Bounds on ground-state correlations in the Hubbard model on the three-leg ladder at n = 5/6

Spin-½ electrons move on an infinite one-dimensional lattice with sites A, B and C in each cell. Each cell's bonds, with the far end's cell offset in brackets, are of three types:
  α (legs): A–A(1), C–C(1)
  β (legs): B–B(1)
  γ (rungs): A–B, B–C
Coordination numbers are 3 for A and C, and 4 for B.

  H = −Σ_bonds t T_ij + Σ_sites U d_i,

with T_ij = Σ_σ (c†_iσ c_jσ + h.c.), n_i = n_i↑ + n_i↓ and d_i = n_i↑ n_i↓. Here t = 1 and U = 8. There are n = 5/6 electrons per site, or 5/2 per cell, and e is the ground-state energy per site. What can be proved about ⟨d(B0)⟩ and ⟨T(B0,B1)⟩ and about other local means, in any ground state averaged over the translations and point symmetries of H? Sites are named by position, so B1 is site B of cell 1.

Bounds and proved ranges are rounded outwards (lower ends down, upper ends up). Percentages and ratios come from the printed numbers.

Averaging also over spin rotations changes none of the means bounded here. The state's expectation values (moments) have the given density, and obey four more kinds of constraint. Minimizing and maximizing a mean over all symmetric moments that do so is a semidefinite program, whose dual certifies the range.

Positivity: ⟨O†O⟩ ≥ 0 for every O on one bond, and for all linear combinations of the following. Operators are taken from windows: those of radius 0 to 3, counted in bonds, around the sites A0 A1 hold 2, 6, 12 and 18 sites. The largest supplies c_i; b_i. That of radius 1 supplies S_i; {n_i, n_i²}; c_i c_i; c†_i c_j; c_i c_j; ñ_i c_j; S_i c_j; c†_i c_j c_j; S_i S_j. Here a pair i, j is a bond; ñ_i = n_i − 1; b_iσ = (2n_i,−σ − 1)c_iσ; S is the spin. Adjoints and all spin components are included. These involve 701 moments and give e ≥ −0.917.

Energy: a ground state lies below every trial state. Uncorrelated sites, filled at random so as to minimize just the on-site terms, have energy 0. A Hartree–Fock state in a doubled cell (local spins up to 0.44, a net spin of 0.08 per site, densities that differ by up to 0.32 on equivalent sites) gives e ≤ −0.567. Matrix-product states of bond dimension 16, 40 and 100 give e ≤ −0.645, −0.696 and −0.717. So the moments' energy is held below −0.717.

Stationarity: ⟨[H, O]⟩ = 0 for every number-conserving O. A search among O of low degree gave 30 independent equations with no new moments, raising the bound to −0.907. Of five simple examples, the three most violated without stationarity follow. We write P_ij = c†_i↑ c†_i↓ c_j↓ c_j↑ + h.c., X_ij = Σ_σ (c†_iσ c_jσ + h.c.) n_i,−σ, Y_ij = Σ_σ (c†_iσ c_jσ + h.c.)(n_i,−σ − n_j,−σ)², S_ij = ½ c†_i σ c_j + h.c. (σ being the Pauli matrices) and R_kij = c†_k↑ c†_k↓ (c_i↓ c_j↑ + c_j↓ c_i↑) + h.c.
O = Σ_σ c†_iσ c_jσ − h.c., with i = B0, j = A0, gives after merging equivalent terms
  −2⟨n(A0)⟩ + 2⟨n(B0)⟩ − 8⟨X(A0,B0)⟩ + 8⟨X(B0,A0)⟩ − ⟨T(A0,C0)⟩ = 0.
From the best trial state's unrounded means these terms are about −1.68, 1.63, −1.44, 1.51 and −0.02, which cancel to two decimals. Without stationarity, the moments found at the lowest and highest ⟨d(B0)⟩ make it −1.94 and 2.55.
O = Σ_σ n_i,−σ c†_iσ c_jσ − h.c., with i = B0, j = A0, gives after merging equivalent terms
  4⟨d(B0)⟩ − ⟨n(A0) n(B0)⟩ + 4⟨S(A0)·S(B0)⟩ + 2⟨P(A0,B0)⟩ − 4⟨X(A0,B0)⟩ + 4⟨X(B0,A0)⟩ + 4⟨Y(A0,B0)⟩ + 2⟨X(B1,A0)⟩ − 0.5⟨n(B0) T(A0,C0)⟩ + 2⟨S(B0)·S(A0,C0)⟩ + ⟨R(B0,A0,C0)⟩ − ⟨n(B0) T(A0,B1)⟩ + 4⟨S(B0)·S(A0,B1)⟩ + 2⟨R(B0,A0,B1)⟩ = 0.
From the best trial state's unrounded means these terms are about 0.14, −0.65, −0.66, 0.04, −0.72, 0.76, 1.34, 0.10, 0.03, −0.23, 0.06, −0.02, −0.31 and 0.11, with sum −0.01. Without stationarity, the moments found at the lowest and highest ⟨d(B0)⟩ make it −1.62 and 2.51.
O = Σ_σ n_i,−σ c†_iσ c_jσ − h.c., with i = B2, j = B1, gives after merging equivalent terms
  4⟨d(B1)⟩ + 2⟨X(B2,A1)⟩ − ⟨n(B1) n(B2)⟩ + 4⟨S(B1)·S(B2)⟩ + 2⟨P(B1,B2)⟩ + 4⟨Y(B1,B2)⟩ + ⟨X(B0,B2)⟩ − ⟨n(B2) T(B1,A2)⟩ + 4⟨S(B2)·S(B1,A2)⟩ + 2⟨R(B2,B1,A2)⟩ − 0.5⟨n(B2) T(B1,B3)⟩ + 2⟨S(B2)·S(B1,B3)⟩ + ⟨R(B2,B1,B3)⟩ = 0.
From the best trial state's unrounded means these terms are about 0.14, 0.10, −0.64, −0.41, 0.03, 1.02, −0.001, −0.02, −0.31, 0.11, 0.04, −0.18 and 0.05, with sum −0.07. Without stationarity, the moments found at the lowest and highest ⟨d(B0)⟩ make it −1.21 and 2.11.

Stability: the state is a ground state of H − μN for some chemical potential μ, so ⟨O†[H − μN, O]⟩ ≥ 0. This is imposed for linear combinations of one-site operators from the window of radius 1. Since μ is unknown, they have to conserve N. For Hermitian O it is the sum rule ⟨[O, [H, O]]⟩ ≥ 0:
  O = d(B0) gives 2⟨X(B0,A0)⟩ + 2⟨X(B0,B1)⟩ ≥ 0;
  O = n(B0) gives 2⟨T(A0,B0)⟩ + 2⟨T(B0,B1)⟩ ≥ 0.

The table has the proved ranges as constraints are added, and then as some are weakened again.
constraints | ⟨d(B0)⟩ | ⟨T(B0,B1)⟩ | seconds
single bonds and energy | 0.000 to 0.498 | −1.674 to 2.000 | 0.1
positivity and energy | 0.000 to 0.164 | −0.273 to 1.172 | 3
+ stationarity | 0.000 to 0.132 | −0.200 to 1.052 | 3
+ stability | 0.000 to 0.132 | −0.200 to 1.052 | 3
all four, with the mean-field ceiling −0.567 | 0.000 to 0.194 | −0.415 to 1.120 | 3
no energy ceiling | 0.000 to 0.806 | −0.555 to 1.193 | 3
no energy ceiling and no stability | 0.000 to 0.957 | −1.194 to 1.193 | 2
For ⟨d(B0)⟩, stationarity narrows the range by 20%. With no ceiling it is 6.1 times as wide, and there stability cuts 16% of the range. For ⟨T(B0,B1)⟩, stationarity narrows the range by 13%. With no ceiling it is 1.4 times as wide, and there stability cuts 27% of the range.

With all constraints, the proved ranges are these, beside uncertified values.
mean | bonds apart | proved range | best trial state | mean field
⟨n(B0)⟩ | 0 | 0.570 to 1.022 | 0.815 | 0.662
⟨n(A0)⟩ | 0 | 0.739 to 0.965 | 0.842 | 0.919
⟨d(B0)⟩ | 0 | 0.000 to 0.132 | 0.035 | 0.026
⟨d(A0)⟩ | 0 | 0.005 to 0.086 | 0.031 | 0.033
⟨T(B0,B1)⟩ | 1 | −0.200 to 1.052 | 0.510 | 0.517
⟨T(A0,B0)⟩ | 1 | 0.097 to 0.984 | 0.596 | 0.486
⟨T(A0,A1)⟩ | 1 | 0.208 to 0.971 | 0.612 | 0.470
⟨T(A0,B1)⟩ | 2 | −0.292 to 0.376 | 0.106 | 0.039
⟨S(A0)·S(A1)⟩ | 1 | −0.428 to 0.174 | −0.182 | −0.198
⟨S(A0)·S(B0)⟩ | 1 | −0.501 to 0.167 | −0.164 | −0.052
⟨S(B0)·S(B1)⟩ | 1 | −0.632 to 0.222 | −0.102 | 0.063
⟨n(A0) n(A1)⟩ | 1 | 0.432 to 0.911 | 0.676 | 0.815
⟨n(A0) n(B0)⟩ | 1 | 0.479 to 0.814 | 0.654 | 0.570
⟨n(B0) n(B1)⟩ | 1 | 0.136 to 1.051 | 0.636 | 0.357
⟨n(A0) n(A2)⟩ | 2 | 0.417 to 0.973 | 0.703 | 0.844
⟨P(B0,B1)⟩ | 1 | −0.137 to 0.175 | 0.015 | 0.011

The sign of the spin correlation is left open for ⟨S(A0)·S(A1)⟩, ⟨S(A0)·S(B0)⟩ and ⟨S(B0)·S(B1)⟩. The ranges exclude none of the mean-field values. The energy itself is known to 26% of the 0.717 gained over the uncorrelated sites: −0.907 ≤ e ≤ −0.717.